Quenched free energy of a disordered helix–coil chain

In this Zimm–Bragg model each unit of an infinite polymer is coil or helix. A step adds a unit, with weight u if coil or v if helix, times x unless it is the first unit of a helix. Steps are independently of type A with u = 6, B with u = 4 or C with u = 1, equally likely, and x = 3 and v = 1 throughout. Bound γ = lim ⟨ln Z⟩/N = −βf per step.

Bounds are rounded outwards (lower ones down, upper ones up), as are the least and greatest ratios below. Gaps come from the printed numbers.

The state is the last unit, coil or helix. From the old state (row) to the new (column), the transfer matrices are A = [18 1; 18 3], B = [12 1; 12 3] and C = [3 1; 3 3].

By Jensen, averaging Z itself bounds γ from above: (1/3)A + (1/3)B + (1/3)C = [11 1; 11 3] has the characteristic polynomial λ² − 14λ + 22 and top eigenvalue 7 + 3√3 ≈ 12.1962, so γ ≤ 2.5012. Multiplying each type's matrix by some c > 0 only adds ⟨ln c⟩ to γ, but can improve this annealed bound (Morita). Annealing shifts the types' frequencies to 0.521, 0.360 and 0.119, and c = (2, 3, 8) counters that. It gives [96 13; 96 39]/3, with eigenvalue (135 + √8241)/6 ≈ 37.6300, and subtracting (1/3) ln 2 + (1/3) ln 3 + (1/3) ln 8 leaves γ ≤ 2.3375. Such weights on runs of 2 and 3 steps give 2.3365548 and 2.3365480. From below, ln Z is convex in the entries' logarithms, so each entry may be replaced by its geometric mean: [8.6535 1; 8.6535 3] has eigenvalue 9.9065, and γ ≥ 2.2931.

End the product of matrices with the column e = (3, 4), which doesn't change γ. A step M after the k steps W multiplies Z by a weighted mean of the ratios of WMe's components to We's, whatever came earlier. So the mean logarithms of the least and greatest ratio bound γ.
k = 0: Ae = (58, 66): 33/2 to 58/3; Be = (40, 48): 12 to 40/3; Ce = (13, 21): 13/3 to 21/4. So (1/3) ln(33/2) + (1/3) ln 12 + (1/3) ln(13/3) ≤ γ ≤ (1/3) ln(58/3) + (1/3) ln(40/3) + (1/3) ln(21/4), or 2.251 ≤ γ ≤ 2.404.
k = 1: AAe = (1110, 1242): 207/11 to 555/29; ABe = (768, 864): 144/11 to 384/29; ACe = (255, 297): 255/58 to 9/2; BAe = (762, 894): 149/8 to 381/20; BBe = (528, 624): 13 to 66/5; BCe = (177, 219): 177/40 to 73/16; CAe = (240, 372): 124/7 to 240/13; CBe = (168, 264): 88/7 to 168/13; CCe = (60, 102): 60/13 to 34/7. So 2.322 ≤ γ ≤ 2.349.
k = 2: AAAe = (21222, 23706): 439/23 to 19.119; AABe = (14688, 16416): 304/23 to 13.233; AACe = (4887, 5481): 4.402 to 203/46; ABAe = (14610, 16398): 911/48 to 19.024; ABBe = (10128, 11376): 79/6 to 211/16; ABCe = (3405, 3843): 4.433 to 427/96; ACAe = (4692, 5436): 604/33 to 92/5; ACBe = (3288, 3816): 424/33 to 1096/85; ACCe = (1182, 1386): 394/85 to 14/3; BAAe = (14562, 17046): 19.067 to 19.111; BABe = (10080, 11808): 13.208 to 13.229; BACe = (3357, 3951): 4.405 to 4.420; BBAe = (10038, 11826): 18.951 to 1673/88; BBBe = (6960, 8208): 171/13 to 145/11; BBCe = (2343, 2781): 71/16 to 927/208; BCAe = (3252, 3996): 1332/73 to 1084/59; BCBe = (2280, 2808): 936/73 to 760/59; BCCe = (822, 1026): 274/59 to 342/73; CAAe = (4572, 7056): 588/31 to 381/20; CABe = (3168, 4896): 408/31 to 66/5; CACe = (1062, 1656): 177/40 to 138/31; CBAe = (3180, 4968): 207/11 to 265/14; CBBe = (2208, 3456): 144/11 to 92/7; CBCe = (750, 1188): 125/28 to 9/2; CCAe = (1092, 1836): 18 to 91/5; CCBe = (768, 1296): 216/17 to 64/5; CCCe = (282, 486): 47/10 to 81/17. The unrounded ratios give 2.3340 ≤ γ ≤ 2.3388.

Gaps are relative to the plain annealed bound's excess over the last row's midpoint, 0.165.
k | sequences | γ ≥ | γ ≤ | gap | time
2 | 27 | 2.3340 | 2.3388 | 2.9% | <0.01 s
3 | 81 | 2.33609 | 2.33694 | 0.52% | <0.01 s
4 | 243 | 2.33646 | 2.33662 | 0.097% | <0.01 s
5 | 729 | 2.336533 | 2.336561 | 0.017% | <0.01 s
6 | 2,187 | 2.3365451 | 2.3365500 | 0.0030% | 0.01 s
7 | 6,561 | 2.33654726 | 2.33654812 | 0.00052% | 0.04 s

The periodic chain ABC = [747 291; 837 333] grows at 2.3267 per step, below γ. Long pure stretches, with eigenvalues (21 + 3√33)/2, (15 + √129)/2 and 3 + √3, give 2.3612, above γ.